Three bosons on a ring with a barrier

Three bosons (ħ = m = 1) move in the continuum on a ring of circumference 4, with −2 ≤ x ≤ 2, in the potential v(x) = 0.2χ[−0.25, 0.25], where χ is 1 on its interval and 0 elsewhere. They have the Rydberg-dressed repulsion w(r) = 1/[1 + r⁶] along the chord r = (4/π)|sin(πΔx/4)|. E is the lowest level without flux. What does a flux Φ of half a quantum do?

Bounds, including those on w and one-particle levels, are rounded outwards (lower ones down, upper ones up). Gaps come from the printed numbers.

The lowest one-particle levels are:
Φ | orbital | free wavenumber | energy to first order in v | certified at least
0 | 1 | 0 | 0 + 0.025 | 0.023
0 | 2, 3 | ±(1/2)π | 1.234 + 0.025 ± 0.023 | 1.236, 1.281
½ | 1, 2 | ±(1/4)π | 0.308 + 0.025 ± 0.024 | 0.309, 0.356
Dropping w gives E ≥ 3 × 0.023 = 0.069, and w ≥ w(4/π) ≥ 0.190 for each of three pairs raises that to 0.639.

A preliminary trial state gives E ≤ 1.86. Bazley's inequality w ≥ P[P(w + c)⁻¹P]⁻¹P − c holds for any projection P and shift c > 0. If P keeps the orbital products with energy under the cutoff 1.86 + 3c, all others stay at or above 1.86, and a finite matrix gives the bound. Projected singly, the pairs in the orbitals (1,1,1), even or odd under exchange, would trade means for harmonic means:
pair | number | ⟨w⟩ | 1/⟨1/(w + 0.2)⟩ − 0.2
(1,1) even | 3 | 0.628 | 0.487
First order is about 0.069 + 3 × 0.628 ≈ 1.953. The cutoff 2.46 keeps three states and gives 1.533. The best trial state's main configurations in the first eight orbitals have these uncertified weights.
orbitals | energy | in that matrix's lowest state | in the best trial state
(1,1,1) | 3 × 0.023 = 0.069 | 0.9991 | 0.9656
(1,2,2) | 0.023 + 2 × 1.236 = 2.495 | left out | 0.0177
(1,3,3) | 0.023 + 2 × 1.281 = 2.585 | left out | 0.0160
(1,1,3) | 2 × 0.023 + 1.281 = 1.327 | 0.0009 | 0.0006
all others | – | under 0.0005 | 0.0001

Rayleigh–Ritz gives upper bounds, and gaps are relative to w's effect, 1.78.
c | cutoff | states | lower | upper | gap | time
0.2 | 2.46 | 3 | 1.53 | 1.96 | 24% | 40 ms
1 | 4.86 | 10 | 1.8443 | 1.8521 | 0.44% | 40 ms
3 | 10.86 | 25 | 1.8494 | 1.8508 | 0.079% | 50 ms
7 | 22.86 | 80 | 1.850527 | 1.850553 | 0.0015% | 50 ms
15 | 46.86 | 203 | 1.8505410 | 1.8505500 | 0.00051% | 80 ms
So 1.8505410 ≤ E ≤ 1.8505500. The trial state has ⟨Σw⟩ ≈ 1.69 and largest natural occupations 2.932, 0.035, 0.032, under 0.001.

The same method encloses the other state.
state | bound without w | main orbitals and weight | lower | upper | minus E
lowest level at Φ = ½ | 0.927 | (1,2,2), 63% | 2.7701892 | 2.7701980 | [0.9196392, 0.9196570]
The flux raises the ground state by between 0.9196392 and 0.9196570.

Other repulsions give:
w | ground state at Φ = 0 | at Φ = ½ | shift
0.1/[1 + r⁶] | [0.25852, 0.25853] | [1.14323, 1.14324] | [0.88470, 0.88472]
0.25/[1 + r⁶] | [0.53488, 0.53489] | [1.44120, 1.44121] | [0.90631, 0.90633]
0.5/[1 + r⁶] | [0.98465, 0.98466] | [1.90079, 1.90080] | [0.91613, 0.91615]
1.5/[1 + r⁶] | [2.68231, 2.68232] | [3.60217, 3.60218] | [0.91985, 0.91987]